Consistent marginals for a spin-½ chain with YXY, ZZ and Z terms

Each site n ∈ ℤ has a spin ½, with Pauli matrices Xₙ, Yₙ, Zₙ, and

H = Σₙ [−YₙXₙ₊₁Yₙ₊₂ + ZₙZₙ₊₁ − 0.5 Zₙ].

Bound the ground-state energy per site, e, by requiring a cluster's density matrix to look translation invariant.

Gaps and percentages come from the printed, rounded numbers, unless stated otherwise.

On sites 1…4, sharing each term equally among its copies gives

K = −(1/2) (Y₁X₂Y₃ + Y₂X₃Y₄) + (1/3) (Z₁Z₂ + Z₂Z₃ + Z₃Z₄) − (1/8) (Z₁ + Z₂ + Z₃ + Z₄),

whose translates add up to H. The lowest of the 16 levels of K is −(21 + √265)/24 ≈ −1.5533. So e ≥ −1.554 (bounds are verified and rounded outwards). Averaged over translations, the true state has the same reduced density matrix (marginal) on sites 1, 2, 3 and on 2, 3, 4, and minimizing ⟨K⟩ under that condition raises the bound to −1.423. To see what matters, each row below requires one more operator to have the same mean on all its copies in the cluster. Each was picked for its gain and simplicity, from up to 13 tried at that step.

operator | copies' means in the previous optimal density matrix | e ≥ | part of the full gain so far
ZₙZₙ₊₁ | −0.53, −1.00, −0.53 | −1.434 | 92%
Zₙ | 0.18, −0.06, −0.06, 0.18 | −1.423 | 100%

The multipliers of these conditions add terms that cancel between translates. Rounded, they give the certificate

K′ = −0.5 Y₁X₂Y₃ − 0.5 Y₂X₃Y₄ + 0.498 Z₁Z₂ + 0.004 Z₂Z₃ + 0.498 Z₃Z₄ − 0.103 Z₁ − 0.147 Z₂ − 0.147 Z₃ − 0.103 Z₄.

The lowest of the 16 levels of K′ is −1.4235. So e ≥ −1.424. The last row's −1.423 uses the multipliers before rounding, in a separate certificate.

On sites 1…7, equal shares give −1.4390, and equal marginals on 1…6 and on 2…7 give −1.3434.

operator | copies' means in the previous optimal density matrix | e ≥ | part of the full gain so far | lost if only this row is dropped (from unrounded values)
Zₙ | 0.61, −0.40, 0.36, −0.38, 0.36, −0.40, 0.61 | −1.4026 | 38% | 50%
ZₙZₙ₊₁ | −0.70, −0.83, −0.49, −0.49, −0.83, −0.70 | −1.3654 | 77% | 30%
YₙXₙ₊₁Yₙ₊₂ | 0.72, 0.63, 0.74, 0.63, 0.72 | −1.3452 | 98% | 21%

Rounded, the multipliers of these conditions give

K″ = −0.165 Y₁X₂Y₃ − 0.335 Y₂X₃Y₄ − 0.335 Y₄X₅Y₆ − 0.165 Y₅X₆Y₇ + 0.17 Z₁Z₂ + 0.33 Z₃Z₄ + 0.33 Z₄Z₅ + 0.17 Z₆Z₇ − 0.035 Z₁ − 0.05 Z₂ − 0.085 Z₃ − 0.16 Z₄ − 0.085 Z₅ − 0.05 Z₆ − 0.035 Z₇.

The lowest of the 128 levels of K″ is −1.3505. So e ≥ −1.3505. The last row's −1.3452 uses the multipliers before rounding, and the full −1.3434 uses all the conditions, in separate certificates.

Matrix-product states of bond dimension χ give e ≤ −1.146 (χ = 2), −1.258 (χ = 4), −1.280 (χ = 8), −1.283 (χ = 16) and −1.284 (χ = 32). The best product state found has −1.000, so the correlation energy is about 0.284. The table's three lower bounds impose no condition, equal means for the terms of H, and equal marginals. The gap from the third to −1.284 is given relative to the correlation energy.

cluster | states | no condition | terms of H | marginals | gap | time
1, 2, 3 | 8 | −2.014 | −2 | −2 | 252% | 0.4 s
1…4 | 16 | −1.554 | −1.423 | −1.423 | 49% | 0.02 s
1…5 | 32 | −1.496 | −1.423 | −1.423 | 49% | 0.03 s
1…6 | 64 | −1.494 | −1.423 | −1.423 | 49% | 0.1 s
1…7 | 128 | −1.4390 | −1.3452 | −1.3434 | 21% | 2 s

Hence −1.3434 ≤ e ≤ −1.284. The lower bound comes from the marginals on sites 1…7, by a separate certificate that is not printed. On sites 1…7, operators outside H close 3% of the gap left at −1.3452.

uncertified mean | optimum on 4 spins | on 7 | trial state
YₙXₙ₊₁Yₙ₊₂ | 0.710 | 0.671 | 0.648
ZₙZₙ₊₁ | −0.696 | −0.652 | −0.614
Zₙ | 0.035 | 0.041 | 0.046

The optimum has entropy 1.61 bits on sites 1…4 but 1.81 on 1, 2, 3, a drop that no translation-invariant state can have. On 1…7 the drop is 0.30 bits.

With coefficient g on O = Zₙ, equal marginals within sites 1…6 and freshly optimized trial states with χ ≤ 16 give:

g | e ≥ | e ≤ | product state | gap | ⟨O⟩ at the optimum | in the trial state
−0.25 | −1.417 | −1.274 | −1.000 | 52% | 0.017 | 0.021
−0.5 | −1.423 | −1.283 | −1.000 | 49% | 0.035 | 0.044
−0.75 | −1.434 | −1.297 | −1.000 | 46% | 0.053 | 0.070
−1 | −1.450 | −1.318 | −1.000 | 42% | 0.072 | 0.100
−1.5 | −1.496 | −1.388 | −1.000 | 28% | 0.114 | 0.180